Lower bounds from smaller clusters, for a biexciton with hole masses 2 and 1 and electron masses 3 and 2 in a plane

Four point charges move in a continuous plane, with H = Σ pᵢ²/2mᵢ + Σᵢ<ⱼ qᵢqⱼ/rᵢⱼ and ħ = 1. Particles 1 to 4 have charges −1, +1, −1, +1 and masses 3, 2, 2, 1. E is the bottom of the spectrum, at zero total momentum. Labels such as 12 name groups of particles. Bound E by splitting H.

Bounds are rounded outwards (lower ones down, upper ones up). Gaps, and percentages of them, come from the printed numbers.

If H is split into pieces, E is at least the sum of their ground energies. An attraction −g/r with kinetic energy νk²/2, where the momentum k is conjugate to the separation, has the ground energy −2g²/ν. An isolated pair has ν = 1/mᵢ + 1/mⱼ:
attracting pairs | g | ν | energy alone
12 | 1 | 5/6 | −2.4
14 | 1 | 4/3 | −1.5
23 | 1 | 1 | −2
34 | 1 | 1.5 | −4/3

Drop the repulsions (13, 24) and divide each particle's kinetic energy equally among its attractions. Rounded down, the pairs get ν₁₂ = 5/12; ν₁₄ = 2/3; ν₂₃ = 0.5; ν₃₄ = 0.75, so E ≥ −2[1/(5/12) + 1/(2/3) + 1/0.5 + 1/0.75] ≥ −14.467. Better, particle 1 gives 0.79 to 12 and 0.21 to 14; 2 gives 0.64 to 12 and 0.36 to 23; 3 gives 0.81 to 23 and 0.19 to 34; 4 gives 0.51 to 14 and 0.49 to 34. Then ν₁₂ = 7/12; ν₁₄ = 0.58; ν₂₃ = ν₃₄ = 0.585, and E ≥ −2[1/(7/12) + 1/0.58 + 2 × 1/0.585] ≥ −13.715.

At zero total momentum p₁ can be eliminated, and any combination Σcₙpₙ with cⱼ − cᵢ = 1 (and c₁ = 0) is conjugate to the separation of i and j. A semidefinite program picks
k₁₂ = p₂ + 0.572p₃ + 0.365p₄, ν₁₂ = 0.687
k₁₄ = 0.216p₂ + 0.359p₃ + p₄, ν₁₄ = 0.893
k₂₃ = −0.345p₂ + 0.655p₃ + 0.194p₄, ν₂₃ = 0.766
k₃₄ = −0.111p₂ − 0.418p₃ + 0.582p₄, ν₃₄ = 0.938
To three decimals, Σνk² is 0.831p₂² + 0.832p₃² + 1.331p₄² + 0.665p₂·p₃ + 0.664p₂·p₄ + 0.666p₃·p₄, and twice the kinetic energy is 0.833p₂² + 0.833p₃² + 1.333p₄² + 0.667p₂·p₃ + 0.667p₂·p₄ + 0.667p₃·p₄. Unrounded, the latter minus the former is positive semidefinite. So E ≥ −2[1/0.687 + 1/0.893 + 1/0.766 + 1/0.938] ≥ −9.895.

A triple can also keep part of a repulsion. Each takes a positive part of the kinetic form, which fixes its three ν (rounded here, with their shares of the isolated values; the rest of each is spent in triples that lack that pair). Its energy is at least inf (hφ)/φ for its Hamiltonian h and any φ > 0 (Barta). Here log φ is a polynomial of 255 terms in compactified distances, and Bernstein expansions verify the infimum. With optimized shares:
124: potential −0.41/r₁₂ − 0.64/r₁₄ + 0.59/r₂₄, with ν₁₂ = 0.3251 (39%), ν₁₄ = 0.6694 (50%), ν₂₄ = 0.2171 (14%). Its pair 14 alone would have −1.224, and the triple is above −1.2456.
123: potential −0.59/r₁₂ − 0.71/r₂₃ + 0.72/r₁₃, with ν₁₂ = 0.4924 (59%), ν₂₃ = 0.6711 (67%), ν₁₃ = 0.1535 (18%). Its pair 23 alone would have −1.502, and the triple is above −1.6638.
234: potential −0.29/r₂₃ − 0.55/r₃₄ + 0.41/r₂₄, with ν₂₃ = 0.2878 (29%), ν₃₄ = 0.6836 (46%), ν₂₄ = 0.1481 (9.9%). Its pair 34 alone would have −0.8850, and the triple is above −0.9022.
134: potential −0.36/r₁₄ − 0.45/r₃₄ + 0.28/r₁₃, with ν₁₄ = 0.5379 (40%), ν₃₄ = 0.6573 (44%), ν₁₃ = 0.0508 (6.1%). Its pair 34 alone would have −0.6162, and the triple is above −0.9078, by a smaller φ of 71 terms.
So E ≥ −1.2456 − 1.6638 − 0.9022 − 0.9078 ≥ −4.720.

From above, 200 correlated Gaussians give E ≤ −3.992, in ball arithmetic. Relative to that energy:
pieces | E ≥ | gap | seconds
pairs, equal shares | −14.467 | 262% | –
pairs, tuned shares | −13.715 | 244% | –
pairs, mixed momenta | −9.895 | 148% | 0.04
triples | −4.720 | 18% | 320
Thus −4.720 ≤ E ≤ −3.992, from the row for triples. Triples close 88% of the gap that pairs leave.

The rest is uncertified. The triples' own trial energies add up to −4.593, so up to about 17% of their gap comes from bounding them, and the rest from the splitting. With the repulsions dropped, the best triples would give about −9.46. In the Gaussian state the repulsion is 1.57 (13) and 1.49 (24), or 52% of the pairs' gap of 5.903. Each triple's mean in that state exceeds its bound. The last column is the loss, relative to |E|, of the best splitting without that triple and its copies.
triple | mean | excess, over all copies | loss without it
124 | −1.0399 | 0.2057 | 12%
123 | −1.5067 | 0.1571 | 22%
234 | −0.7247 | 0.1775 | 7.7%
134 | −0.7210 | 0.1868 | 5.8%

The relaxations' optimal ⟨1/r⟩, beside the Gaussian state's:
pairs | coupling | pairs' optimum | triples' optimum | Gaussians
12 | −1 | 5.82 | 3.7 | 3.85
13 | +1 | dropped | 1.4 | 1.57
14 | −1 | 4.48 | 2.6 | 2.18
23 | −1 | 5.22 | 3.0 | 2.69
24 | +1 | dropped | 1.2 | 1.49
34 | −1 | 4.26 | 2.5 | 2.33